Free energy of the Ising antiferromagnet in a field on a two-dimensional net with coordination 5, 6 and 7

The infinite net has sites A, B and C in each cell (x,y). The bonds are A–A(0,1), A–B, A–B(1,0), A–B(1,−1), A–C, A–C(0,−1), B–C, B–C(−1,0), B–C(0,−1) and their translates, where a bare letter means cell 0. Each site has a spin + or −, and δᵢⱼ is 1 for equal spins and 0 otherwise, while uᵢ is 1 for + and 0 for −. The Boltzmann weight has a factor (2/3)^δᵢⱼ for each bond and (3/2)^uᵢ for each site. Up to a shift of the energy's zero, that is H = −ΣJσᵢσⱼ − hΣσᵢ with βJ = −0.203 and βh = 0.203. Z sums these weights on a box of N sites with free boundaries. Bound p = lim (ln Z)/N, which is −βf per site.

Bounds are rounded outwards (lower ones down, upper ones up). Gaps and percentages come from the printed numbers.

Give the states +, − independent probabilities (7/13, 6/13) on A; (6/11, 5/11) on B; (5/9, 4/9) on C. By Gibbs–Bogoliubov, p is at least any state's entropy plus its mean log weight, here 0.6887 + 1.5124 ln(2/3) + 0.5465 ln(3/2), so p ≥ 0.2970.

Order the sites by y, then x, then letter, and write the weight as a product of one factor W per site, which depends on that site and on a few earlier ones, its shield. Summing over the last site turns its W into a number R(shield), and so on backwards, so each site multiplies Z by between min R and max R. Moving a positive factor from some sites in one W to their translates in another leaves p unchanged, and can make R more even. Each site is numbered 0, and its shield 1, 2, … is the first k of its list, but always includes those before the semicolon, with which it interacts.
A: B(1,−1), C(0,−1), A(0,−1); C(1,−1), C(−1,0), A(−1,0), A(1,−1), B(2,−1), C(2,−1), A(2,−1)
B: A, C(−1,0), A(−1,0), C(0,−1); C(1,−1), C(−2,0), A(−2,0), B(−1,0), A(1,−1), B(2,−1)
C: B, A; C(1,−1), C(−1,0), A(−1,0), A(1,−1), B(2,−1), C(2,−1), C(−2,0), A(−2,0)

With nothing moved, only the sites that interact with site 0 matter.
A: W = (2/3)^(−u₀ + δ₀₁ + δ₀₂ + δ₀₃), so R(++−) = R(+−+) = R(−++) = 2×2/3 = 4/3, R(−−−) = 3/2 + 8/27 = 97/54, and otherwise R = 13/9.
B: W = (2/3)^(−u₀ + δ₀₁ + δ₀₂ + δ₀₃ + δ₀₄), so R(++++) = R(+−−−) = R(−+−−) = R(−−+−) = R(−−−+) = 8/27 + 1 = 35/27, R(−−−−) = 3/2 + 16/81 = 275/162, and otherwise R = 10/9.
C: W = (2/3)^(−u₀ + δ₀₁ + δ₀₂), so R(++) = R(+−) = R(−+) = 2/3 + 1 = 5/3, R(−−) = 3/2 + 4/9 = 35/18.
Hence 4/3 × 10/9 × 5/3 ≤ e^(3p) ≤ 97/54 × 275/162 × 35/18, and 0.301 ≤ p ≤ 0.594.

At k = 2, move factors from 1,2 of A to 0,2 of B; 1,3 of A to 0,3 of B; 1,4 of B to 0,2 of A; 1,2 of C to 0,1 of B; 3 of B to 0 of A; 4 of B to 0 of C and 2 of C to 0 of A.
A: W = (2/3)^(−u₀ + δ₀₁ + δ₀₂ + δ₀₃) · (10/11)^(δ₁₂ + δ₁₃) · (10/9)^(−u₀ + δ₀₂) · (16/17)^u₀, so R(+++) = 0.346 + 0.826 = 1.172, R(++−) = 1.176, R(+−+) = 1.187, R(+−−) = 0.847 + 0.494 = 1.341, R(−++) = 1.294, R(−+−) = 1.260, R(−−+) = 1.219, R(−−−) = 1.322.
B: W = (2/3)^(−u₀ + δ₀₁ + δ₀₂ + δ₀₃ + δ₀₄) · (11/10)^(δ₀₂ + δ₀₃) · (9/10)^(−u₃ + δ₁₄) · (13/12)^δ₀₁ · (8/7)^u₄, so R(++++) = R(−−−+) = 1.587, R(+++−) = 1.388, R(++−+) = 1.299, R(++−−) = 0.794 + 0.489 = 1.283, R(+−++) = R(−+−+) = 1.443, R(+−+−) = 1.426, R(+−−+) = 1.296, R(+−−−) = 1.442, R(−+++) = 1.600, R(−++−) = 1.288, R(−+−−) = 1.308, R(−−++) = 0.931 + 0.673 = 1.604, R(−−+−) = 1.453, R(−−−−) = 1.583.
C: W = (2/3)^(−u₀ + δ₀₁ + δ₀₂) · (12/13)^δ₁₂ · (7/8)^u₀ · (17/16)^u₂, so R(++) = 119/208 + 51/52 = 323/208, R(+−) = 7/8 + 2/3 = 37/24, R(−+) = 119/128 + 17/24 = 629/384, R(−−) = 63/52 + 16/39 = 253/156.
Hence, rounding outwards, 1.172 × 1.283 × 37/24 ≤ e^(3p) ≤ 1.341 × 1.604 × 629/384, and 0.280 ≤ p ≤ 0.420.

Next, arbitrary moved factors are optimized for each side separately, the lower one by a local search. The upper bound is then the Markov entropy decomposition, which replaces the entropy per site by that of a site given its shield. Gaps are relative to Δ = p − 0.2877, the gain over uniformly random states, which is 0.0574 at the midpoint of the best bounds.
k | shield states | p ≥ | p ≤ | gap/Δ | time
2 | 28 | 0.330 | 0.362 | 56% | 0.2 s
3 | 32 | 0.330 | 0.362 | 56% | 0.2 s
4 | 48 | 0.333 | 0.357 | 42% | 0.2 s
5 | 96 | 0.336 | 0.354 | 31% | 0.3 s
6 | 192 | 0.3423 | 0.3478 | 9.6% | 0.3 s
7 | 384 | 0.3431 | 0.3470 | 6.8% | 0.5 s
8 | 768 | 0.3444 | 0.3458 | 2.4% | 1 s
9 | 1,536 | 0.34463 | 0.34558 | 1.7% | 3 s
10 | 3,072 | 0.34482 | 0.34537 | 0.96% | 13 s

Adding A(−1,0) for A, C(−2,0) for B and A(1,−1) for C at k = 6 divides the gap by 3.3, while adding C(1,−1) for C at k = 3 doesn't change it to the digits shown. The Bethe approximation, 0.3573, lies 21% of Δ above the best upper bound. At k = 7, the upper bound is 0.594 with nothing moved, 0.4777 with one-site factors, 0.3478 with pairs, 0.3473 with triples and 0.3470 with four-site factors, as with all factors.

The local distribution that attains the k = 10 upper bound has, uncertified, ⟨δᵢⱼ⟩ = 0.432 and ⟨uᵢ⟩ = 0.543, against 0.504 and 0.546 in the product state. With the weight (3/2)^(uᵢ) changed to w^(uᵢ), w = 10/7 gives p ≤ 0.31902 and w = 63/40 gives p ≤ 0.37197. As p is convex in ln w, with slope ⟨uᵢ⟩, chords to p ≥ 0.34482 prove 0.528 ≤ ⟨uᵢ⟩ ≤ 0.557, averaged over sites.